Rydberg blockade on a 10-site patch of the square lattice, at detuning Δ = 6

10 atoms sit on a square grid of spacing 1 (dots are empty):
  .  1  .
  2  3  4
  5  6  .
  7  8  9
  . 10  .
A radius of 1.6 blockades 21 pairs: 1–2, 1–3, 1–4, 2–3, 2–5, 2–6, 3–4, 3–5, 3–6, 4–6, 5–6, 5–7, 5–8, 6–7, 6–8, 6–9, 7–8, 7–10, 8–9, 8–10, 9–10. No such pair may be doubly excited. In units of half the Rabi frequency, H = −Σ σˣᵢ − Δk on the allowed configurations, where k counts excited atoms and Δ = 6. Bound the lowest energy E₀.

Bounds, including those on Hψ/ψ, ⟨k⟩ and the cliques' levels, are rounded outwards (lower ones down, upper ones up). Widths come from the printed bounds.

Keeping the blockade only inside the cliques {1,3,4}, {2}, {5,6,7,8}, {9,10} enlarges the space, which can only lower the energy. Each clique is then a superatom whose drive grows as √size, with lowest level −(6 + √(36 + 4×4))/2 > −6.606, −(6 + √(36 + 4×3))/2 > −6.465, −(6 + √(36 + 4×2))/2 > −6.317 and −(6 + √(36 + 4×1))/2 > −6.163, so E₀ ≥ −6.606 − 6.465 − 6.317 − 6.163 = −25.551.

Off-diagonal elements are ≤ 0, so E₀ ≥ min Hψ/ψ for any ψ > 0 (Barta). The N(k) configurations with k excitations leave at most F(k) atoms free to be excited. Take ψ = 2.5ᵏ. Then Hψ/ψ (last column) is lowest for an excited set that leaves the most free:
k | N | such a set | its free atoms | F | −k/2.5 − 6k − 2.5F ≥
0 | 1 | {} | {1…10} | 10 | −25
1 | 10 | {1} | {5…10} | 6 | −21.4
2 | 24 | {2,4} | {7,8,9,10} | 4 | −22.8
3 | 13 | {2,4,7} | {9} | 1 | −21.7
4 | 1 | {2,4,7,9} | {} | 0 | −25.6
So this ψ gives E₀ ≥ −25.60. From above, ψ = 19ᵏ weights the rows by N×361ᵏ, mostly k = 3 (3.48%) and k = 4 (96.51%). The unrounded weights give ⟨k⟩ ≥ 3.964, so E₀ ≤ −(6 + 2/19)⟨k⟩ ≤ −24.20.

Now let ψ be any function of k. Barta gives E₀ ≥ −24.71 if every ratio r(k) = ψ(k+1)/ψ(k) has F(k)r(k) ≤ 24.71 − 6k − k/r(k−1). Rounding each down:
  r(0) = 24.71/10 → 2.471
  r(1) = (24.71 − 6 − 1/2.471)/6 → 3.05
  r(2) = (24.71 − 12 − 2/3.05)/4 → 3.013
  r(3) = (24.71 − 18 − 3/3.013)/1 → 5.714
and finally 24.71 − 24 − 4/5.714 ≈ 0.010 ≥ 0. This is a tridiagonal eigenproblem with squared off-diagonals (k+1)F(k) = 10, 12, 12, 4. Rayleigh's upper bound replaces F(k) by its mean (k+1)N(k+1)/N(k), giving 10, 2²×24/10 ≈ 9.60, 3²×13/24 ≈ 4.88, 4²×1/13 ≈ 1.23.

Or each excited atom brings its own factor:
atoms | neighbours | factor | true occupation ≈
1, 10 | 1: {2,3,4} | 0.51 | <0.0001
4, 9 | 4: {1,3,6} | 5.66 | 0.97
2, 7 | 2: {1,3,5,6} | 5.66 | 0.97
3, 8 | 3: {1,2,4,5,6} | 0.16 | <0.0001
5 | 5: {2,3,6,7,8} | 0.36 | <0.0001
6 | 6: {2,3,4,5,7,8,9} | 0.36 | <0.0001
Of the 49 configurations, none is worse than the first of these three:
  {2,4,7,9} excited, none free: −24 − 4/5.66 ≥ −24.707
  none excited, all free: −2×0.51 − 4×5.66 − 2×0.16 − 2×0.36 ≥ −24.700
  {1,6,10} excited, none free: −18 − 2/0.51 − 1/0.36 ≥ −24.700
So E₀ ≥ −24.707, against −25.60 with one factor.

Barta's and Rayleigh's bounds, each optimized separately, with parameters counted after symmetry and widths relative to the 0.649644 that driving provably gains below −24:
  ψ(k), from the two tridiagonal eigenvalues (4 parameters): [−24.7012, −24.2123], 75%
  a factor per excited atom (6 parameters): [−24.7063, −24.6496], 8.7%
  × a function of k (9 parameters): [−24.6515, −24.6496], 0.29%
  × a factor per free atom (15 parameters): [−24.649672, −24.649644], 0.0043%
  × pair factors at distance 2 in the blockade graph (20 parameters): [−24.649649, −24.649644], <0.001%
  eigenvector (all 49 configurations): [−24.649645, −24.649644]

Eigenvectors also give E₀ ≥ −23.6765 at Δ = 5.75 and −25.6249 at 6.25. By concavity in Δ, the ground state's ⟨k⟩ lies between 4(24.649644 − 23.6765) = 3.892576 and 4(25.6249 − 24.649644) = 3.901024. So a measurement finds the one maximum independent set with probability ≥ ⟨k⟩ − 3 ≥ 0.892576 (numerically 0.90).